Local energies for the Bose–Hubbard model on two tetrahedra that share an edge

The bonds ⟨ij⟩ are 1–2, 1–3, 1–4, 2–3, 2–4, 3–4, 3–5, 3–6, 4–5, 4–6, 5–6. N bosons have H = −Σ t(bᵢ†bⱼ + bⱼ†bᵢ) + Σ U nᵢ(nᵢ − 1)/2. Enclose the lowest eigenvalue E₀ for
  (a) N = 3; t = 1 on 1–2, 3–4, 5–6 and 2 elsewhere; U = 8
  (b) N = 3; t = 1; U = 4

Bounds are rounded outwards (lower ones down, upper ones up). Percentages come from the rounded numbers as printed.

(a) Use the symmetric wavefunction ψ of the N positions, labelled by the sites' occupations. A hop from a site with n bosons then carries a factor n. No off-diagonal element is positive, so by Perron–Frobenius some ground state is nonnegative and has every symmetry. Up to the site permutations (1 5 2 6), (1 2) and (3 4), the amplitudes (with their weights) are ψ₁ on 300000 (4), ψ₂ on 210000 (12), ψ₃ on 201000 (24), ψ₄ on 200010 (24), ψ₅ on 111000 (24), ψ₆ on 110010 (24), ψ₇ on 102000 (24), ψ₈ on 101100 (24), ψ₉ on 101010 (48), ψ₁₀ on 003000 (2), ψ₁₁ on 002100 (6). The weight w counts the configurations that share an amplitude, times N!/Π nᵢ!. H is symmetric for the squared norm Σ wψ², and ⟨H⟩ = Σ wψ(Hψ)/Σ wψ². On the amplitudes, H acts as
  (Hψ)₁ = 24ψ₁ − 3ψ₂ − 12ψ₃
  (Hψ)₂ = −ψ₁ + 6ψ₂ − 4ψ₃ − 8ψ₅
  (Hψ)₃ = −2ψ₁ − 2ψ₂ + 7ψ₃ − 4ψ₄ − 2ψ₅ − 4ψ₇ − 4ψ₈
  (Hψ)₄ = −4ψ₃ + 7ψ₄ − 2ψ₆ − 8ψ₉
  (Hψ)₅ = −4ψ₂ − 2ψ₃ − ψ₅ − 4ψ₆ − 4ψ₇ − 4ψ₈
  (Hψ)₆ = −2ψ₄ − 4ψ₅ − ψ₆ − 8ψ₉
  (Hψ)₇ = −4ψ₃ − 4ψ₅ + 7ψ₇ − 2ψ₈ − 8ψ₉ − 2ψ₁₀ − 2ψ₁₁
  (Hψ)₈ = −4ψ₃ − 4ψ₅ − 2ψ₇ − ψ₈ − 8ψ₉ − 4ψ₁₁
  (Hψ)₉ = −4ψ₄ − 4ψ₆ − 4ψ₇ − 4ψ₈ − 3ψ₉
  (Hψ)₁₀ = −24ψ₇ + 24ψ₁₀ − 3ψ₁₁
  (Hψ)₁₁ = −8ψ₇ − 16ψ₈ − ψ₁₀ + 6ψ₁₁
The row sums are 9, −7, −11, −7, −19, −15, −15, −23, −19, −3, −19, so E₀ ≥ −23 (Gershgorin).

For any positive ψ, the lowest level is a weighted average of the entry-by-entry ratios Hψ/ψ, as the overlap of ψ with that nonnegative ground state shows. So the least ratio is a lower bound (Barta), while ⟨H⟩ is an upper bound. ψ = (1, 2, 3, 2, 4, 3, 4, 6, 4, 3, 6) gives Hψ = (−18, −33, −41, −36, −70, −55, −62, −98, −72, −42, −95), with ratios of about −18, −16.5, −13.67, −18, −17.5, −18.33, −15.5, −16.33, −18, −14, −15.83. The least gives E₀ ≥ −55/3 ≥ −18.3334, and ⟨H⟩ = (−72 − 792 − 2952 − 1728 − 6720 − 3960 − 5952 − 14112 − 13824 − 252 − 3420)/(4 + 48 + 216 + 96 + 384 + 216 + 384 + 864 + 768 + 18 + 216) ≤ −16.7342.

ψ = (4, 7, 9, 8, 14, 12, 13, 20, 15, 9, 19) gives Hψ = (−33, −110, −151, −124, −240, −204, −217, −334, −257, −153, −319), with ratios of about −8.25, −15.71, −16.78, −15.5, −17.14, −17, −16.69, −16.7, −17.13, −17, −16.79. The least gives E₀ ≥ −120/7 ≥ −17.1429, and ⟨H⟩ = (−528 − 9240 − 32616 − 23808 − 80640 − 58752 − 67704 − 160320 − 185040 − 2754 − 36366)/(64 + 588 + 1944 + 1536 + 4704 + 3456 + 4056 + 9600 + 10800 + 162 + 2166) ≤ −16.8330.

Hence −17.1429 ≤ E₀ ≤ −16.8330, a gap of 1.8% of the trial energy's depth below the best unsymmetrized configuration (at 0). Numerically (uncertified) E₀ ≈ −16.8420, so the lower bound has 97% of the slack.

(b) Now
  (Hψ)₁ = 12ψ₁ − 3ψ₂ − 6ψ₃
  (Hψ)₂ = −ψ₁ + 2ψ₂ − 2ψ₃ − 4ψ₅
  (Hψ)₃ = −ψ₁ − ψ₂ + 3ψ₃ − 2ψ₄ − 2ψ₅ − 2ψ₇ − 2ψ₈
  (Hψ)₄ = −2ψ₃ + 3ψ₄ − 2ψ₆ − 4ψ₉
  (Hψ)₅ = −2ψ₂ − 2ψ₃ − ψ₅ − 2ψ₆ − 2ψ₇ − 2ψ₈
  (Hψ)₆ = −2ψ₄ − 2ψ₅ − ψ₆ − 4ψ₉
  (Hψ)₇ = −2ψ₃ − 2ψ₅ + 3ψ₇ − 2ψ₈ − 4ψ₉ − ψ₁₀ − ψ₁₁
  (Hψ)₈ = −2ψ₃ − 2ψ₅ − 2ψ₇ − ψ₈ − 4ψ₉ − 2ψ₁₁
  (Hψ)₉ = −2ψ₄ − 2ψ₆ − 2ψ₇ − 2ψ₈ − 3ψ₉
  (Hψ)₁₀ = −12ψ₇ + 12ψ₁₀ − 3ψ₁₁
  (Hψ)₁₁ = −4ψ₇ − 8ψ₈ − ψ₁₀ + 2ψ₁₁
The row sums are 3, −5, −7, −5, −11, −9, −9, −13, −11, −3, −11, so E₀ ≥ −13.

ψ = (2, 2, 3, 3, 4, 4, 4, 6, 5, 3, 6) gives Hψ = (0, −20, −29, −25, −42, −38, −43, −60, −49, −30, −55), with ratios of about 0, −10, −9.67, −8.33, −10.5, −9.5, −10.75, −10, −9.8, −10, −9.17. The least gives E₀ ≥ −43/4 = −10.75, and ⟨H⟩ = (−480 − 2088 − 1800 − 4032 − 3648 − 4128 − 8640 − 11760 − 180 − 1980)/(16 + 48 + 216 + 216 + 384 + 384 + 384 + 864 + 1200 + 18 + 216) ≤ −9.8165.

ψ = (4, 6, 9, 7, 12, 10, 12, 17, 13, 9, 16) gives Hψ = (−24, −58, −79, −69, −120, −100, −117, −167, −131, −84, −161), with ratios of about −6, −9.67, −8.78, −9.86, −10, −10, −9.75, −9.82, −10.08, −9.33, −10.06. The least gives E₀ ≥ −131/13 ≥ −10.0770, and ⟨H⟩ = (−384 − 4176 − 17064 − 11592 − 34560 − 24000 − 33696 − 68136 − 81744 − 1512 − 15456)/(64 + 432 + 1944 + 1176 + 3456 + 2400 + 3456 + 6936 + 8112 + 162 + 1536) ≤ −9.8510.

Hence −10.0770 ≤ E₀ ≤ −9.8510, a gap of 2.3% of the trial energy's depth below the best unsymmetrized configuration (at 0). Numerically E₀ ≈ −9.8632, so the lower bound has 95% of the slack.